Effective mass along ∇z from the ground state's density, in a tetragonal lattice with space group P4/n

In the infinite continuum, H = −∇² + (∇²√ρ)/√ρ has ground state √ρ, where

ρ = 1 + 0.15 C₁ + 0.35 C₂ + 0.15 C₃
C₁ = cos z
C₂ = sin x sin z + sin y sin z
C₃ = sin(2x + y) sin z + sin(x − 2y) sin z

The coordinates are the phases of the reciprocal basis vectors, in which ∇² = ∂x² + ∂y² + 0.75∂z². For small k along ∇z the lowest band is φ|k|². Bound φ = m/m*, which is also a mean-field condensate's superfluid fraction at this density.

Bounds are rounded outwards (lower ones down, upper ones up). Percentages come from the printed numbers.

For periodic u, the state √ρ exp(iκ(z + u)) has energy κ²J, where J = ⟨ρ|∇(z + u)|²⟩ is a mean over the cell. The best u is exact to order κ², so φ = min J/0.75. Subdividing the cell proves 0.39 ≤ ρ ≤ 1.61, so φ ≥ 0.39. By Cauchy–Schwarz, any conserved current also gives a lower bound. A uniform one gives φ ≥ 1/⟨1/ρ⟩ ≥ 0.90, and straight streamlines (Leggett) the mean of each line's harmonic mean, φ ≥ 0.90. At fixed z, ρ averages to 1 + 0.15 cos z, so the best u(z) gives the harmonic mean of that, φ ≤ 0.989.

Any u has a residual r = ∇·ρ∇(z + u), and correcting it would lower J by exactly ⟨r (−∇·ρ∇)⁻¹ r⟩. Replacing ρ there by its extremes puts the minimum between J − R/0.39 and J − R/1.61, where R = ⟨r (−∇²)⁻¹ r⟩. These 14 waves are needed, with −∇²f = tf:

wave | t | mean square
f₁ = sin z | 0.75 | 1/2
f₂ = sin x cos z + sin y cos z | 1.75 | 1/2
f₃ = sin(2x + y) cos z + sin(x − 2y) cos z | 5.75 | 1/2
f₄ = sin x + sin y | 1 | 1
f₅ = sin 2z | 3 | 1/2
f₆ = sin x cos 2z + sin y cos 2z | 4 | 1/2
f₇ = sin(2x + y) + sin(x − 2y) | 5 | 1
f₈ = sin x sin y sin 2z | 5 | 1/8
f₉ = cos 2x sin 2z + cos 2y sin 2z | 7 | 1/2
f₁₀ = sin(2x + y) cos 2z + sin(x − 2y) cos 2z | 8 | 1/2
f₁₁ = cos 2x cos 2y sin 2z | 11 | 1/8
f₁₂ = cos(3x + y) sin 2z − cos(x − 3y) sin 2z | 13 | 1/2
f₁₃ = cos(3x − y) sin 2z − cos(x + 3y) sin 2z | 13 | 1/2
f₁₄ = cos(4x + 2y) sin 2z + cos(2x − 4y) sin 2z | 23 | 1/2

∇z·∇C₁ = −0.75 f₁, ∇z·∇C₂ = 0.75 f₂ and ∇z·∇C₃ = 0.75 f₃. So u = 0 has r = −0.1125 f₁ + 0.2625 f₂ + 0.1125 f₃ and R = 0.1125²×(1/2)/0.75 + 0.2625²×(1/2)/1.75 + 0.1125²×(1/2)/5.75 ≈ 0.02923, giving 0.900 ≤ φ ≤ 0.976, which gains nothing from below. Next vary u in f₁, f₂ and f₃.

−∇·(C₁∇f₁) = (3/4) f₅
−∇·(C₂∇f₁) = −(3/4) f₆
−∇·(C₃∇f₁) = −(3/4) f₁₀
−∇·(C₁∇f₂) = (1/2) f₄ + (5/4) f₆
−∇·(C₂∇f₂) = (3/4) f₅ + (5/2) f₈ − (7/8) f₉
−∇·(C₃∇f₂) = −(1/4) f₈ + (3/8) f₉ − (7/4) f₁₁ − (9/8) f₁₂
−∇·(C₁∇f₃) = (5/2) f₇ + (13/4) f₁₀
−∇·(C₂∇f₃) = −(9/4) f₈ + (11/8) f₉ − (15/4) f₁₁ − (17/8) f₁₂
−∇·(C₃∇f₃) = (3/4) f₅ − (13/4) f₁₃ − (23/8) f₁₄

With coefficients c₁, c₂ and c₃, J = 0.75 + 0.1125 c₁ − 0.2625 c₂ − 0.1125 c₃ + 0.375 c₁² + 0.875 c₂² + 2.875 c₃². Near its minimum, u = −0.15 f₁ + 0.15 f₂ + 0.02 f₃ has J ≈ 0.72078 and
r = −0.0025 f₃ − 0.01125 f₄ − 0.02475 f₅ − 0.0675 f₆ − 0.0075 f₇ − 0.109875 f₈ + 0.027875 f₉ − 0.026625 f₁₀ + 0.065625 f₁₁ + 0.0401875 f₁₂ + 0.00975 f₁₃ + 0.008625 f₁₄.
Then R ≈ 0.00133 (its largest parts being 43% from f₆, 23% from f₈ and 9.5% from f₄), so 0.9564 ≤ φ ≤ 0.9600. The best u has the symmetry of ∇z·∇ρ, and all such waves up to a cutoff give:

symmetrized waves in u | J/0.75 ≤ | φ ≥ | φ ≤ | width/(1 − φ) | time
12 with t ≤ 5.75 | 0.95949 | 0.95851 | 0.95925 | 1.8% | 0.8 ms
27 with t ≤ 11.75 | 0.95919 | 0.95890 | 0.95912 | 0.54% | 0.9 ms
60 with t ≤ 20 | 0.959064 | 0.959049 | 0.959060 | 0.027% | 5 ms
132 with t ≤ 35.75 | 0.95905731 | 0.95905645 | 0.95905710 | 0.0016% | 2 ms

So 1.04269078 ≤ m*/m ≤ 1.04269150. Second order in ρ − 1 gives 1 − 0.02923/0.75, which is provably too high, by about 4.8% of 1 − φ. Along ∇x, φ lies in [0.9767, 0.9768], so that direction is lighter.

Changing the modulation gives:

ρ | second order | certified φ
1 + 0.075 C₁ + 0.175 C₂ + 0.075 C₃ | 0.9903 | [0.9901, 0.9902]
1 + 0.35 C₂ + 0.15 C₃ | 0.9723 | [0.9711, 0.9712]
1 + 0.15 C₁ + 0.15 C₃ | 0.9873 | [0.9871, 0.9872]
1 + 0.15 C₁ + 0.35 C₂ | 0.9625 | [0.9603, 0.9604]